The saturation field of a Heisenberg magnet on an infinite decorated chain of four sites per cell

Site i has spin sᵢ and spin vector Sᵢ (ħ = 1). H is the sum of h over all shifts of the site numbers by multiples of 4. When −BΣᵢ Sᵢᶻ is added, the fully polarized state is a ground state exactly when B ≥ B*. Enclose B* for
  (a) h = S₁·S₃ + S₁·S₅ + S₂·S₃ + S₂·S₇ + S₃·S₄ + S₃·S₇ + S₄·S₆ + S₄·S₇, with all spins 1
  (b) h = S₁·S₃ + S₁·S₅ + S₂·S₃ + S₂·S₇ + S₃·S₄ + S₃·S₇ + S₄·S₆ + S₄·S₇, with all spins 1/2
  (c) h = S₁·S₃ + S₁·S₅ + S₂·S₃ + S₂·S₇ + S₃·S₄ + S₃·S₇ + S₄·S₆ + S₄·S₇, with spin 1/2 on sites 1, 2 and 4; 1 on site 3
  (d) h = S₁·S₃ + S₁·S₅ + S₂·S₃ + S₂·S₇ + S₃·S₄ + S₃·S₇ + S₄·S₆ + S₄·S₇, with spin 2 on site 1; 3/2 on site 2; 1 on sites 3 and 4

Bounds are rounded outwards (lower ones down, upper ones up). Percentages come from the rounded numbers as printed.

(a) Put nᵢ = sᵢ − Sᵢᶻ ≥ 0 and let J be the couplings. Counted from the polarized state, the energy is Σ Jnᵢnⱼ + Σ (B − Σⱼ Jsⱼ)nᵢ plus the transverse exchange. With |A|² = A†A, that exchange is the cross part of W/2, where
  W = (1/4)|4S₁⁺ + S₃⁺|² + |S₁⁺ + S₅⁺|² + |S₄⁺ + S₆⁺|² + (1/2)|2S₂⁺ + S₃⁺ + S₇⁺|² + (1/2)|S₃⁺ + 2S₄⁺ + S₇⁺|² + translates.
The rest of W is Σ κᵢSᵢ⁻Sᵢ⁺, and Sᵢ⁻Sᵢ⁺ = nᵢ(2sᵢ + 1 − nᵢ) ≤ 2sᵢnᵢ. Both W and Σ Jnᵢnⱼ are nonnegative and can be dropped. So no number of flips lowers the energy once B ≥ Σⱼ Jsⱼ + κᵢsᵢ at every site:
site | Σⱼ Jsⱼ | κᵢ | field
1 | 3 | 4 + 1 + 1 = 6 | 9
2 | 3 | 1 + 2 = 3 | 6
3 | 7 | 1/4 + 1/2 + 1/2 + 1/2 + 1/2 = 9/4 | 37/4
4 | 3 | 1 + 2 = 3 | 6
So B* ≤ 37/4.

One magnon, made by Σ uᵢSᵢ⁻, lowers the energy if B < Σ Jsᵢsⱼ(uᵢ − uⱼ)²/Σ sᵢuᵢ². With u = (−1, 0, 4, 0), changing sign from cell to cell,
  B* ≥ [5² + 2² + 4·4² + 8²]/[1² + 4²] = 157/17 ≥ 9.2352.

Hence 9.2352 ≤ B* ≤ 9.25, a gap of 0.16% of the lower bound.

(b) Now
  W = (1/4)|4S₁⁺ + S₃⁺|² + |S₁⁺ + S₅⁺|² + |S₄⁺ + S₆⁺|² + (1/2)|2S₂⁺ + S₃⁺ + S₇⁺|² + (1/2)|S₃⁺ + 2S₄⁺ + S₇⁺|² + translates.
It is enough that B reach these fields:
site | Σⱼ Jsⱼ | κᵢ | field
1 | 3/2 | 4 + 1 + 1 = 6 | 9/2
2 | 3/2 | 1 + 2 = 3 | 3
3 | 7/2 | 1/4 + 1/2 + 1/2 + 1/2 + 1/2 = 9/4 | 37/8
4 | 3/2 | 1 + 2 = 3 | 3
So B* ≤ 37/8.

With u = (−1, 0, 4, 0), changing sign from cell to cell,
  B* ≥ [(1/4)·5² + (1/4)·2² + 4² + (1/4)·8²]/[(1/2)·1² + (1/2)·4²] = 157/34 ≥ 4.6176.

Hence 4.6176 ≤ B* ≤ 4.625, a gap of 0.16% of the lower bound.

(c) Now
  W = (1/4)|4S₁⁺ + S₃⁺|² + |S₁⁺ + S₅⁺|² + |S₄⁺ + S₆⁺|² + (1/2)|2S₂⁺ + S₃⁺ + S₇⁺|² + (1/2)|S₃⁺ + 2S₄⁺ + S₇⁺|² + translates.
It is enough that B reach these fields:
site | Σⱼ Jsⱼ | κᵢ | field
1 | 2 | 4 + 1 + 1 = 6 | 5
2 | 5/2 | 1 + 2 = 3 | 4
3 | 9/2 | 1/4 + 1/2 + 1/2 + 1/2 + 1/2 = 9/4 | 27/4
4 | 5/2 | 1 + 2 = 3 | 4
So B* ≤ 27/4.

With u = (−1, 0, 3, 0), changing sign from cell to cell,
  B* ≥ [(1/2)·4² + (1/4)·2² + 2·3² + 6²]/[(1/2)·1² + 3²] = 126/19 ≥ 6.6315.

Hence 6.6315 ≤ B* ≤ 6.75, a gap of 1.8% of the lower bound.

(d) Now
  W = (1/30)|3S₁⁺ + 2S₃⁺|² + (1/15)|4S₁⁺ + 3S₃⁺|² + |S₁⁺ + S₅⁺|² + |S₄⁺ + S₆⁺|² + (1/2)|2S₂⁺ + S₃⁺ + S₇⁺|² + (1/2)|S₃⁺ + 2S₄⁺ + S₇⁺|² + translates.
It is enough that B reach these fields:
site | Σⱼ Jsⱼ | κᵢ | field
1 | 5 | 3/10 + 16/15 + 1 + 1 = 101/30 | 176/15
2 | 3 | 1 + 2 = 3 | 15/2
3 | 9 | 2/15 + 3/5 + 1/2 + 1/2 + 1/2 + 1/2 = 41/15 | 176/15
4 | 7/2 | 1 + 2 = 3 | 13/2
So B* ≤ 176/15.

With u = (−1, 0, 3, 0), changing sign from cell to cell,
  B* ≥ [2·4² + 4·2² + 5·3² + 6²]/[2·1² + 3²] = 129/11 ≥ 11.7272.

Hence 11.7272 ≤ B* ≤ 11.7334, a gap of 0.053% of the lower bound.